Certified bond orders and charges of a nine-site piece of the triangular lattice in the extended Hubbard model

The sites, with one orbital each, lie on a triangular grid:

   1
 2   3   4   5
       6       7
         8   9

The 11 nearest-neighbour bonds are 1–2–3–4–5, 8–9, 1–3, 3–6, 4–6, 5–7, 6–8 and 7–9. The Hamiltonian is H = −t Σ hᵢⱼ + U Σ nᵢ↑nᵢ↓ + V Σ (nᵢ − 1)(nⱼ − 1), where hᵢⱼ = Σσ (c†ᵢσ cⱼσ + h.c.) hops along a bond. Here t = −1, U = 6 and V = 1.5 on the bonds, so energies are in units of |t|.

Consider the lowest state of this finite lattice model with 10 electrons and total spin S = Sᶻ = 0, or the equal mixture if there are several. We bound its expectation values of 12 local operators X, such as h₁₃, n₃, n₅↑n₅↓ and S₁·S₂. A bond's order is ⟨hᵢⱼ⟩/2.

Bounds are rounded outwards (lower ones down, upper ones up, after a tiny safety margin that can shift even round values). Ratios and percentages come from the printed numbers.

The one-electron levels are −2, −1.732, −1 (twice), −0.732, 1 (twice), 1.732 and 2.732, so 10 free electrons close a shell below a gap of 1.732. A Lanczos vector of spin 0 over 15,876 determinants shows that the lowest singlet has ⟨H⟩ ≤ −1.4898, against 0.0085 for the best determinant found, a correlation energy of 1.4983. So that singlet's ⟨X⟩ lies between the least and greatest values over all moments that obey its ceiling on ⟨H⟩, make ⟨A†B⟩ a positive semidefinite matrix, and have ⟨A†Z⟩ = 0 for Z = Σnᵢ − 10 and the total Sᶻ and S⁺. They are also invariant under spin rotations and the four permutations of the sites that preserve H. A and B run over 1, cᵢσ, nᵢ, nᵢ↑nᵢ↓, cᵢ↑cᵢ↓ and the spins Sᵢ and the families below, together with adjoints, spin-rotated images and i ↔ j.

level | added | moments | ⟨H⟩ ≥ | room under the ceiling | room/correlation energy | seconds for all X
1 | nᵢ↓cᵢ↑ on the 9 sites | 172 | −3.8094 | 2.3196 | 155% | 1.7
2 | c†c and cc on all 36 pairs (the D, Q and G conditions) | 807 | −2.0282 | 0.5384 | 36% | 29
3 | Sᶻᵢcⱼ↑ + S⁻ᵢcⱼ↓ on the 11 bonds; nᵢcⱼ↑ on the 11 bonds; c†ⱼ↓cᵢ↑cᵢ↓ on the 11 bonds | 1554 | −1.7787 | 0.2889 | 19% | 68
4 | stationarity conditions, ⟨[H, A†B]⟩ = 0, true of any eigenstate, for A and B of the form cᵢ↑ or nᵢ↓cᵢ↑ | 1586 | −1.7677 | 0.2779 | 19% | 64

Each end of each interval on ⟨X⟩ has its own verified certificate.

X | free electrons | level 1 | level 2 | level 3 | level 4 | symmetry-averaged trial state
h₁₂ | −1.543 | [−2.01, 1.08] | [−1.81, −0.27] | [−1.693, −0.628] | [−1.355, −0.791] | −1.315
h₁₃ | −1.050 | [−1.42, 0.53] | [−1.22, −0.22] | [−1.145, −0.393] | [−1.020, −0.539] | −0.823
h₃₄ | −0.840 | [−1.42, 0.53] | [−1.24, −0.30] | [−1.176, −0.490] | [−1.059, −0.587] | −0.911
h₄₅ | −1.192 | [−1.92, 0.48] | [−1.46, −0.27] | [−1.348, −0.440] | [−1.222, −0.528] | −0.861
h₄₆ | −1.157 | [−1.99, 0.98] | [−1.54, −0.02] | [−1.412, −0.289] | [−1.257, −0.423] | −0.964
h₁₃ − h₁₂ | 0.493 | [−1.90, 2.25] | [−0.67, 1.38] | [−0.269, 1.138] | [−0.095, 0.793] | 0.492
n₃ | 1.262 | [0.35, 1.90] | [0.79, 1.59] | [0.918, 1.506] | [1.061, 1.336] | 1.234
n₅ | 1.017 | [0.58, 1.65] | [0.84, 1.32] | [0.897, 1.233] | [0.980, 1.160] | 1.048
n₃↑n₃↓ | 0.398 | [−0.01, 0.91] | [0.02, 0.60] | [0.097, 0.541] | [0.175, 0.409] | 0.322
n₅↑n₅↓ | 0.259 | [−0.01, 0.68] | [0.01, 0.34] | [0.040, 0.282] | [0.078, 0.232] | 0.133
S₁·S₂ | −0.223 | [−0.76, 0.76] | [−0.68, 0.05] | [−0.626, −0.103] | [−0.548, −0.125] | −0.430
S₁·S₃ | −0.103 | [−0.75, 0.75] | [−0.35, 0.07] | [−0.240, −0.001] | [−0.219, −0.013] | −0.090

Level 4 proves that the interaction lowers ⟨n₅↑n₅↓⟩. No level proves that ⟨h₁₃⟩ > ⟨h₁₂⟩ or that the interaction lowers ⟨S₁·S₂⟩, as in the trial state. Subtracting level 4's intervals of h₁₃ and h₁₂ would give [−0.229, 0.816], 1.18 times as wide as bounding the difference itself. Stationarity narrows the intervals by 14% for S₁·S₃ up to 53% for n₃.

A worse trial state raises the ceiling. At level 3 the interval for h₁₂ then grows like this:

ceiling raised by | room | interval | width/√room
0 | 0.2889 | [−1.693, −0.628] | 2.0
0.3 | 0.5889 | [−1.824, −0.295] | 2.0
0.9 | 1.1889 | [−1.954, 0.214] | 2.0
4 | 4.2889 | [−2.001, 1.725] | 1.8

From the first row to the third, the width goes as the room to the power 0.50, near the ½ expected if the least energy at fixed ⟨X⟩ is quadratic in ⟨X⟩.